Weighted cluster bounds for the t–J model on the strained honeycomb lattice at n = 1/3

Spin-½ electrons move on an infinite two-dimensional lattice with sites A and B in each cell, and the operators c are projected so that no site is doubly occupied. Each cell's bonds, with the far end's cell offset in brackets, are of two types:
  α (zigzag chains): B–A(1,0), B–A(0,1), with t = 1, J = 1
  β (between chains): A–B, with t = 1.5, J = 2.25
Each site has three bonds.

  H = Σ_bonds [−t T_ij + J(S_i·S_j − (1/4) n_i n_j)],

with T_ij = Σ_σ (c†_iσ c_jσ + h.c.), n_i = n_i↑ + n_i↓ and S_i the spin at i. There are n = 1/3 electrons per site, or 2/3 per cell, and e is the ground-state energy per site. How well do clusters of 2 to 10 sites bound e from below?

Bounds are rounded outwards (lower ones down, upper ones up), and a tiny safety margin can shift even round values. Unless stated otherwise, gaps and percentages come from the printed numbers.

Single bonds. Sharing each site's terms equally among its bonds writes H − μ Σ n_i, with μ = −3, as a sum of two-site operators h.
  α, 2 per cell: h = −T_12 + S_1·S_2 − 0.25 n_1 n_2 + (n_1 + n_2). With N = 0 to 2 electrons the lowest levels are 0, 0 and 1.
  β, 1 per cell: h = −1.5 T_12 + 2.25 S_1·S_2 − 0.5625 n_1 n_2 + (n_1 + n_2). The levels are 0, −0.5 and −0.25.
A cell has ⟨Σ n_i⟩ = 2/3, so e ≥ [2 × (0) − 0.5 − 3 × 2/3]/2 = −1.2500.

Upper bounds come from trial states. Uncorrelated sites, filled at random, have energy −17/288. A Fermi sea with one fixed spin direction on each site (a net spin of 0.17 per site) gives e ≤ −0.7808. Separate strips holding 8/9 of the bonds, in matrix-product states of bond dimension 120, give e ≤ −0.8470. A gap is the distance from a lower bound to −0.8470, relative to the energy −17/288 + 0.8470 ≈ 0.7880 gained over the uncorrelated sites.

Anderson's clusters. Averaging a ground state over the lattice's symmetries keeps its energy and gives equivalent terms equal means. All sites are equivalent. So if a cluster operator h has the same total coefficient, for each type of term, as one cell of H − μ Σ n_i, then 2e − (2/3)μ = ⟨h⟩, which is at least the lowest level λ of h over all sectors of particle number and Sᶻ. Each bound has its own best μ, and a cluster's means refer to a mixture of the lowest states of h with the right density. The table gives the lower bound on e when each total is shared equally, and when the shares are optimized. Sites are named by position, so B10 is site B of cell (1,0).
row | sites | shape | bonds | largest sector | equal weights | optimized | gap | seconds
(a) | A00 B00 A01 | path | 1α 1β | 6 | −1.2501 | −1.1667 | 41% | <0.1
(b) | A00 B00 A01 B01 | path | 1α 2β | 12 | −1.2844 | −1.1129 | 34% | <0.1
(c) | A00 B00 A01 A10 | star | 2α 1β | 12 | −1.2343 | −1.0951 | 31% | <0.1
(d) | A01 B01 A10 B10 A11 | path | 2α 2β | 30 | −1.1579 | −1.0888 | 31% | <0.1
(e) | A00 B00 A01 B01 A10 | tree | 2α 2β | 30 | −1.1834 | −1.0835 | 30% | <0.1
(f) | B00 A01 B01 A10 B10 A11 | 6-ring | 4α 2β | 90 | −1.0990 | −1.0887 | 31% | <0.1
(g) | A01 B01 A02 B10 A11 B11 | tree | 3α 2β | 90 | −1.2058 | −1.0799 | 30% | 0.2
(h) | A00 B00 A01 B01 A10 B10 A11 | 6-ring, one dangling site | 4α 3β | 210 | −1.0535 | −1.0313 | 23% | 0.2
(i) | A01 B01 A02 B02 B10 A11 B11 | tree | 3α 3β | 210 | −1.1565 | −1.0439 | 25% | 0.3
(j) | A00 B00 A01 B01 A10 B10 A11 B11 | 6-ring, two dangling sites | 4α 4β | 560 | −1.0684 | −1.0152 | 21% | 0.3
(k) | A01 B01 A02 A10 B10 A11 B11 A20 | tree | 4α 3β | 560 | −1.1364 | −1.0267 | 23% | 0.5
(l) | A01 B01 A02 B02 A10 B10 A11 B11 A12 | 6-ring, three dangling sites | 5α 4β | 1680 | −1.0463 | −0.9901 | 18% | 2
(m) | A00 B00 A01 B01 A02 A10 B10 A11 B11 | 6-ring, three dangling sites | 5α 4β | 1680 | −1.0541 | −0.9839 | 17% | 2
(n) | B00 A01 B01 A02 B02 A10 B10 A11 B11 A12 | two 6-rings | 7α 4β | 4200 | −1.0005 | −0.9742 | 16% | 5
(o) | A01 B01 A02 B02 B10 A11 B11 A12 B12 A21 | 6-ring, four dangling sites | 6α 4β | 4200 | −1.0474 | −0.9652 | 15% | 5
With equal weights (b), (g), (i), (j), (k), (m) and (o) each lose to some smaller cluster. Optimized, (l) with 9 sites beats every equal-weight row. At equal size, optimized (g) beats (f) and (o) beats (n) despite having fewer bonds.

Number the sites as listed, from 1. Row (a) has bonds α 23, β 12. Its optimized weights, at μ = −2.43, round to
  h = −2 T_23 − 1.5 T_12 + 2 S_2·S_3 + 2.25 S_1·S_2 − 0.5 n_2 n_3 − 0.5625 n_1 n_2 + 0.79 n_1 + 2.78 n_2 + 1.29 n_3.
With 0, 1, 2, … electrons the lowest levels are about 0.00, −0.713, −0.705, 1.67. The proved minimum gives e ≥ [−0.7134 − 2.43 × 2/3]/2 = −1.1667.

Row (e) has bonds α 23 25, β 12 34. Its optimized weights, at μ = −2.81, round to
  h = −1.6 T_23 − 0.4 T_25 − 0.65 T_12 − 0.85 T_34 + 1.56 S_2·S_3 + 0.44 S_2·S_5 + 0.97 S_1·S_2 + 1.28 S_3·S_4 − 0.99 n_2 n_3 + 0.49 n_2 n_5 − 0.0725 n_1 n_2 − 0.49 n_3 n_4 + 0.5 n_1 + 2.07 n_2 + 2.12 n_3 + 0.78 n_4 + 0.15 n_5.
The levels are about 0.00, −0.294, −0.293, 0.15, 0.81, 2.56. The proved minimum gives e ≥ [−0.2937 − 2.81 × 2/3]/2 ≥ −1.0836. Keeping more decimals of the minimum gives −1.0835.

Row (g) has bonds α 23 25 45, β 12 56. Its optimized weights, at μ = −2.81, round to
  h = −0.03(T_23 + T_45)/2 − 1.97 T_25 − 1.5(T_12 + T_56)/2 − 0.1(S_2·S_3 + S_4·S_5)/2 + 2.1 S_2·S_5 + 2.25(S_1·S_2 + S_5·S_6)/2 + (n_2 n_3 + n_4 n_5)/2 − 1.5 n_2 n_5 − 0.5625(n_1 n_2 + n_5 n_6)/2 + 1.3(n_1 + n_6)/2 + 4.58(n_2 + n_5)/2 − 0.26(n_3 + n_4)/2.
The levels are about 0.00, −0.284, −0.287, −0.286, −0.10, 0.66, 2.38. The proved minimum gives e ≥ [−0.2874 − 2.81 × 2/3]/2 ≥ −1.0804. A separate certificate, not shown, has less rounded coefficients, and its own minimum over all particle numbers gives −1.0799.

Row (m) has bonds α 23 26 45 48 78, β 12 34 67 89. In its certificate, at μ = −1.93, h is the sum over rows of the coefficient times the average of the operators.
operators | equal share | mean at equal shares (uncertified) | optimized coefficient, rounded
T_ij on α bonds, total −2:
  T_23 | 1/5 | 0.52 | −0.47
  T_26 | 1/5 | 0.62 | −0.3
  T_45 | 1/5 | 0.53 | −0.3
  T_48 | 1/5 | 0.56 | −0.52
  T_78 | 1/5 | 0.58 | −0.41
T_ij on β bonds, total −1.5:
  T_12 | 1/4 | 0.57 | −0.22
  T_34 | 1/4 | 0.48 | −0.61
  T_67 | 1/4 | 0.40 | −0.37
  T_89 | 1/4 | 0.53 | −0.3
S_i·S_j on α bonds, total 2:
  S_2·S_3 | 1/5 | −0.04 | 0.63
  S_2·S_6 | 1/5 | −0.05 | 0.19
  S_4·S_5 | 1/5 | −0.01 | 0.47
  S_4·S_8 | 1/5 | −0.14 | 0.31
  S_7·S_8 | 1/5 | −0.04 | 0.4
n_i n_j on α bonds, total −0.5:
  n_2 n_3 | 1/5 | 0.10 | −0.15
  n_2 n_6 | 1/5 | 0.08 | −0.15
  n_4 n_5 | 1/5 | 0.02 | 0.04
  n_4 n_8 | 1/5 | 0.19 | −0.12
  n_7 n_8 | 1/5 | 0.08 | −0.12
S_i·S_j on β bonds, total 2.25:
  S_1·S_2 | 1/4 | −0.02 | 0.49
  S_3·S_4 | 1/4 | −0.02 | 0.76
  S_6·S_7 | 1/4 | −0.02 | 0.51
  S_8·S_9 | 1/4 | −0.03 | 0.49
n_i n_j on β bonds, total −0.5625:
  n_1 n_2 | 1/4 | 0.04 | −0.0325
  n_3 n_4 | 1/4 | 0.10 | −0.28
  n_6 n_7 | 1/4 | 0.06 | −0.21
  n_8 n_9 | 1/4 | 0.04 | −0.04
n_i, total 3.86:
  n_1 | 1/9 | 0.22 | 0.14
  n_2 | 1/9 | 0.50 | 0.61
  n_3 | 1/9 | 0.30 | 0.63
  n_4 | 1/9 | 0.48 | 0.81
  n_5 | 1/9 | 0.18 | 0.09
  n_6 | 1/9 | 0.32 | 0.36
  n_7 | 1/9 | 0.31 | 0.4
  n_8 | 1/9 | 0.49 | 0.67
  n_9 | 1/9 | 0.20 | 0.15
The levels are about 0.00, −0.40, −0.680, −0.682, −0.680, −0.640, −0.54, −0.30, 0.15, 0.87. The proved minimum gives e ≥ [−0.6823 − 1.93 × 2/3]/2 ≥ −0.9845. A separate certificate with less rounded coefficients gives −0.9839. Equal weights let ⟨n_2⟩ exceed ⟨n_5⟩ by 0.32, and the optimum brings both to about 0.33.

Reweighting (m) gains 0.0702, or 34% of its gap at equal weights. By the unrounded bounds of separate runs, reweighting only n_i gives 83% of that gain, only n_i n_j gives 28%, only S_i·S_j gives 25% and only T_ij gives 9%. Reweighting all but n_i gives 59%, all but n_i n_j gives over 99%, all but S_i·S_j gives 98% and all but T_ij gives 95%.

The gap 0.1369 of (m) splits among the terms of H by the difference of their uncertified means:
term | coefficient per site | mean in the bound | in the best trial state | part of the gap
T_ij on α bonds | −1 | 0.50501 | 0.37006 | 0.1350
T_ij on β bonds | −0.75 | 0.49860 | 0.49727 | 0.0010
S_i·S_j on α bonds | 1 | −0.03248 | −0.02263 | 0.0099
n_i n_j on α bonds | −0.25 | 0.06206 | 0.08003 | −0.0045
S_i·S_j on β bonds | 1.125 | −0.03411 | −0.03785 | −0.0042
n_i n_j on β bonds | −9/32 | 0.06575 | 0.06702 | −0.0004
These approximate parts add up to 0.1368.

Result: −0.9652 ≤ e ≤ −0.8470, a gap of 15%. The lower bound comes from row (o), by a separate certificate that is not shown. The best mean-field energy found, −0.7808, is too high by 0.0662 to 0.1844.